Testing the harmonic approximation for a quadratic-plus-quartic potential on the line

(a) A particle on the line has H = −d²/dx² + V with V = x⁴ − x²/2 (ħ²/2m = 1). E₀ is its lowest energy. Let C be the estimate of E₀ from the harmonic approximation at the minimum of V. Prove or refute the claim E₀ ≥ C.
(b) As in (a), with V = x⁴ − 2x².

Bounds are rounded outwards (lower ones down, upper ones up), and in the proof C is rounded towards E₀. Gaps and percentages come from the rounded numbers as printed.

(a) The ground state has no node, so work among even states. By symmetry all formulas are written for x > 0.

V has its least value −1/16 at x = 1/2, where its second derivative in x is 2. So C = −1/16 + 1 = 15/16 > 0.937.

The state ψ = e^(−ax²/2) has ⟨xⁿ⁺²⟩/⟨xⁿ⟩ = (n + 1)/(2a), and kinetic energy a/2. So ⟨H⟩ = a/2 + 3/(4a²) − 1/(4a), which has a minimum near a = 1.33, and a = 3/2 gives E₀ ≤ 3/4 + 1/3 − 1/6 = 11/12 < 0.917. That is less than C, so the claim is false.

A valid lower bound. For real W(x), integrating ‖ψ′ + Wψ‖² by parts gives H = A†A + U, with A = d/dx + W and U = V + W′ − W² (W(0) = 0 leaves no boundary term). As A†A ≥ 0, E₀ ≥ inf U, and a number lies under U if the difference can be written with no negative term. With W = bx² + ax, U = (1 − b²)x⁴ − 2abx³ − (a² + 1/2)x² + 2bx + a, and inf U is largest near a = 0.735 and b = 0.417. For W = 7x²/16 + 3x/4,
  W′ = 7x/8 + 3/4 and W² = 49x⁴/256 + 21x³/32 + 9x²/16
  U = 207x⁴/256 − 21x³/32 − 17x²/16 + 7x/8 + 3/4
  U − 545/768 = (x − 1)²(207x²/256 + 367x/384 + 31/768) + x³/192 ≥ 0
so E₀ ≥ 545/768 > 0.709.

So 0.709 ≤ E₀ ≤ 0.917, a gap of 22% of the zero-point energy (0.933). Numerically (uncertified) E₀ ≈ 0.8700. On the same scale the lower bound misses it by 17%, and the upper by 5.0%. C = 0.9375 lies above the numerical E₀ by 7.2% of that scale.

(b) V has its least value −1 at x = 1, where its second derivative in x is 8. So C = −1 + 2 = 1.

The state ψ = e^(−ax²/2) has ⟨xⁿ⁺²⟩/⟨xⁿ⟩ = (n + 1)/(2a), and kinetic energy a/2. So ⟨H⟩ = a/2 + 3/(4a²) − 1/a, which has a minimum near a = 1.00, and a = 1 gives E₀ ≤ 1/2 + 3/4 − 1 = 1/4 = 0.25. That is less than C, so the claim is false.

A valid lower bound. With W = ax², U = (1 − a²)x⁴ − 2x² + 2ax, and inf U is largest near a = 0.677. For W = 2x²/3,
  W′ = 4x/3 and W² = 4x⁴/9
  U = 5x⁴/9 − 2x² + 4x/3
  U + 4/25 = 5x⁴/9 − 2x² + 4x/3 + 4/25 = x(x − 9/8)²(5x/9 + 5/4) + (7/64)(x − 6/5)² + 53x/3840 + 1/400 ≥ 0
so E₀ ≥ −4/25 = −0.16.

So −0.16 ≤ E₀ ≤ 0.25, a gap of 36% of the zero-point energy (1.14). Numerically (uncertified) E₀ ≈ 0.138. On the same scale the lower bound misses it by 26%, and the upper by 9.8%. C = 1 lies above the numerical E₀ by 76% of that scale.